Local energies of the self-dual ANNNI chain

Each site n ∈ ℤ has a spin ½, with Pauli matrices Xₙ, Yₙ, Zₙ, and

H = Σₙ [−ZₙZₙ₊₁ − Xₙ − XₙXₙ₊₁ − ZₙZₙ₊₂].

Bound the ground-state energy per site, e, by Barta's inequality with Jastrow functions.

Bounds are rounded outwards (lower ones down, upper ones and ⟨H⟩ up). Gaps come from the printed bounds.

No off-diagonal element in the z basis is positive. The ground state is then nonnegative, so for any ψ > 0, e is an average of the local energy Hψ/ψ per site over configurations, and at least its minimum.

For ψ = 1 the local energy is −4 on the repeated pattern ↑, −2 on ↑↓, −4/3 on ↑↑↓ and −1 on ↑↑↓↓, and a search of all patterns finds nothing lower than −4.

For ψ = Πₙ u^((1/2) ZₙZₙ₊₁), lowering Zₙ multiplies ψ by u^(−Zₙ₋₁ − Zₙ₊₁); lowering Zₙ and lowering Zₙ₊₁, by u^(−Zₙ₋₁ − Zₙ₊₂); lowering Zₙ and raising Zₙ₊₁, by u^(−Zₙ₋₁ + Zₙ₊₂) (with the values before the move).

pattern | local energy | at u = 5/4
↑ | −2 − 2u⁻² | −3.2800
↑↓ | −2u² | −3.1250
↑↑↓ | −2/3 − (2/3)u² | −1.7083
↑↑↑↓ | −1.5 − 0.25(u⁻² + u²) | −2.0506

Each piece of the local energy depends on at most four consecutive spins, so a configuration is a path through overlapping words, and the lowest is a cycle. The table shows a few, including the lowest from a search of them all, the pattern ↑, so e ≥ −3.28. In units of 1/400, the pieces that depend on a word's last spin and on none later add up to −1312 on ↑↑↑↑, 0 on ↑↑↑↓, −1025 on ↑↑↓↑, −656 on ↑↑↓↓, −800 on ↑↓↑↑, −1250 on ↑↓↑↓, −225 on ↑↓↓↑, −1456 on ↑↓↓↓, −1456 on ↓↑↑↑, −225 on ↓↑↑↓, −1250 on ↓↑↓↑, −800 on ↓↑↓↓, −656 on ↓↓↑↑, −1025 on ↓↓↑↓, 0 on ↓↓↓↑, −1312 on ↓↓↓↓. With V equal to 0 on ↑↑↑, 0 on ↑↑↓, 0 on ↑↓↑, −144 on ↑↓↓, −144 on ↓↑↑, 0 on ↓↑↓, 0 on ↓↓↑, 0 on ↓↓↓, adding V(word without its first spin) − V(word without its last) brings each to −1312 or more.

For ψ = Πₙ u^((1/2) ZₙZₙ₊₁) v^((1/2) ZₙZₙ₊₂), lowering Zₙ multiplies ψ by u^(−Zₙ₋₁ − Zₙ₊₁) v^(−Zₙ₋₂ − Zₙ₊₂); lowering Zₙ and lowering Zₙ₊₁, by u^(−Zₙ₋₁ − Zₙ₊₂) v^(−Zₙ₋₂ − Zₙ₋₁ − Zₙ₊₂ − Zₙ₊₃); lowering Zₙ and raising Zₙ₊₁, by u^(−Zₙ₋₁ + Zₙ₊₂) v^(−Zₙ₋₂ + Zₙ₋₁ − Zₙ₊₂ + Zₙ₊₃).

pattern | local energy | at u = 7/5, v = 7/6
↑ | −2 − u⁻²v⁻⁴ − u⁻²v⁻² | −2.65024
↑↓ | −u²v⁻⁴ − u²v⁻² | −2.4980
↑↑↓ | −(2/3)v² − (1/3)(u² + u²v²) | −2.4500
↑↑↑↓ | −1 − 0.25(u⁻²v² + u²v²) − 0.5v⁻² | −2.2079
↑↑↓↓ | 1 − 0.5(u⁻²v⁴ + u²v⁴) − v² | −2.6493

With words of six spins, the search finds no cycle below the pattern ↑, so e ≥ −2.6503.

A matrix-product state of bond dimension 32 gives e ≤ −2.370. Each row below optimizes one factor for every product of z components of its type and of even degree. The factors printed above were simplified, so a row of the same type can do better. A gap is the distance to −2.370 as a fraction of |e| ≈ 2.370.

products | factors | e ≥ | gap | some lowest patterns | ⟨H⟩ in ψ | time
pairs, distance ≤ 1 | 1 | −3.237 | 37% | ↑, ↑↓ | −2.180 | 0.01 s
pairs, distance ≤ 2 | 2 | −2.636 | 11% | ↑, ↑↓, ↑↑↓↓ | −2.325 | 0.01 s
pairs, distance ≤ 3 | 3 | −2.603 | 9.8% | ↑, ↑↓, ↑↑↓↓ | −2.334 | 0.01 s
pairs, distance ≤ 4 | 4 | −2.522 | 6.4% | ↑, ↑↓, ↑↑↓↓ | −2.348 | 0.01 s
pairs, distance ≤ 5 | 5 | −2.514 | 6.1% | ↑, ↑↓, ↑↑↑↑↓↓ | −2.350 | 0.04 s
pairs, distance ≤ 6 | 6 | −2.503 | 5.6% | ↑, ↑↓, ↑↑↓↓ | not computed | 0.2 s
degree ≤ 4, distance ≤ 5 | 15 | −2.435 | 2.7% | ↑, ↑↑↓, ↑↑↑↑↓ | −2.359 | 0.2 s
degree ≤ 4, distance ≤ 6 | 26 | −2.421 | 2.2% | ↑, ↑↑↑↓, ↑↑↓↓ | not computed | 1 s

So local energies and that state give −2.421 ≤ e ≤ −2.370. The lower bound comes from the optimized factors of the row “degree ≤ 4, distance ≤ 6”, by a separate certificate that is not printed. For comparison, locally translation-invariant density matrices on six spins give e ≥ −2.435 (0.1 s), a gap of 0.065, which is 1.3 times wider than the 0.051 of local energies.